Bosons at fillings 2/3, 2 and 10 of the lowest Landau level, with V₀ = 1, V₄ = 0.3 and V₆ = 0.2

Spinless bosons on the infinite plane are confined to the lowest Landau level, with ν particles per flux quantum. A pair with relative angular momentum m costs Vₘ, with V₀ = 1, V₄ = 0.3 and V₆ = 0.2, and all others zero. We bound e, the least energy per particle, in this projected model.

Bounds are rounded outwards: lower ones down, and upper ones (the trial states' energies) up. Gaps and percentages come from the printed numbers.

The guiding centres Rⱼ have a structure factor s = ⟨|Σⱼ exp(ik·Rⱼ)|²⟩/N ≥ 0, averaged over angles and without the mean density's peak. Write x = k² and [f] = ∫s f exp(−x/2) dx. A particle has on average aₘ = 2ν − 2(−1)ᵐ + [Lₘ] ≥ 0 partners of relative angular momentum m, with Laguerre's Lₘ(x). The statistics make aₘ = 0 for odd m. With U = L₀ + 0.3L₄ + 0.2L₆ = 3/2 − (12/5)x + (12/5)x² − (13/15)x³ + (11/80)x⁴ − (1/100)x⁵ + (1/3600)x⁶, e = ½ΣVₘaₘ = 1.5ν − 1.5 + [U]/2. Since s ≥ 0, any W ≤ U has [W] ≤ [U]. A certificate is a W whose moment the constraints bound from below. Interval arithmetic proves each inequality for all x > 0.

ν = 2/3. No short certificate was found that gains much.

ν = 2.
W = 0.19L₁ − 0.15L₃ − 0.18L₅ = −0.14 + 1.16x − 2.25x²/2 + 1.95x³/6 − 0.9x⁴/24 + 0.18x⁵/120 ≤ U

x | 0.5 | 1 | 2 | 4 | 6.4 | 10 | 13.7
U | 0.800 | 0.761 | 1.264 | 0.931 | −0.346 | 3.611 | 44.81
W | 0.197 | 0.184 | −0.272 | −0.764 | −0.408 | −1.040 | 43.18

So [W] = 0.28 + 0.28ν, and e ≥ 1.5 + 0.42 = 1.92.

ν = 10.
W = 0.2L₁ − 0.1L₃ − 0.2L₅ = −0.1 + 1.1x − 2.3x²/2 + 2.1x³/6 − x⁴/24 + 0.2x⁵/120 ≤ U

x | 0.5 | 1 | 2 | 4 | 6.4 | 10 | 13.6
U | 0.800 | 0.761 | 1.264 | 0.931 | −0.346 | 3.611 | 41.66
W | 0.204 | 0.160 | −0.313 | −0.660 | −0.423 | −4.100 | 32.57

So [W] = 0.2 + 0.2ν, and e ≥ 13.5 + 1.1 = 14.6.

From above, a condensate with one vortex in each cell of area 2π has e = νΣU(G²) exp(−G²/2), over all reciprocal vectors. The triangular lattice's first shells, of six each, have G² = 4π/√3 times 1, 3 and 4, where U = −0.09261, 3694 and 38390. The table sums all shells, unrounded. Laughlin's 1/p state has aₘ = 0 for m < p, so its energy is at most the largest that the constraints then allow.

State | ν = 2/3 | ν = 2 | ν = 10
triangular vortex lattice | 1.35 | 4.04 | 20.17
square vortex lattice | 1.23 | 3.69 | 18.43
domains of Laughlin's 1/2 and a vortex lattice | 1.24 (lattice at ν = 3/4) | 4.03 (lattice at ν = 9/4) | –

Optimized lower bounds follow, first from the pair constraints up to a given m, and last with one group of them left out.

Constraints | ν = 2/3 | ν = 2 | ν = 10 | Time
m ≤ 6 | 0 | 1.97 | 15.24 | 0.02 s
m ≤ 7 | 0 | 1.97 | 15.24 | 0.02 s
m ≤ 11 | 0.08 | 2.48 | 17.05 | 0.05 s
m ≤ 15 | 0.14 | 2.50 | 17.07 | 0.09 s
m ≤ 19 | 0.14 | 2.53 | 17.09 | 0.09 s
m ≤ 19 without the statistics' zeros | 0 | 1.43 | 12.95 | –
m ≤ 19 without aₘ ≥ 0 | 0.04 | 2.47 | 17.09 | –

With gaps relative to the best trial energy:
At ν = 2/3, 0.14 ≤ e ≤ 1.23 (89%).
At ν = 2, 2.53 ≤ e ≤ 3.69 (31%).
At ν = 10, 17.09 ≤ e ≤ 18.43 (7.3%).

The first amplitudes at the relaxations' optima are uncertified, and 0 means under 0.0005.

m | 0 | 2 | 4 | 6
ν = 2/3: aₘ with pair constraints | 0 | 5.05 | 0.95 | 0
in the best trial state | 1.57 | 3.77 | 1.50 | 2.16
ν = 2: aₘ with pair constraints | 3.15 | 12.29 | 5.30 | 1.62
in the best trial state | 4.72 | 11.31 | 4.51 | 6.48
ν = 10: aₘ with pair constraints | 22.18 | 56.00 | 29.52 | 15.75
in the best trial state | 23.61 | 56.53 | 22.56 | 32.42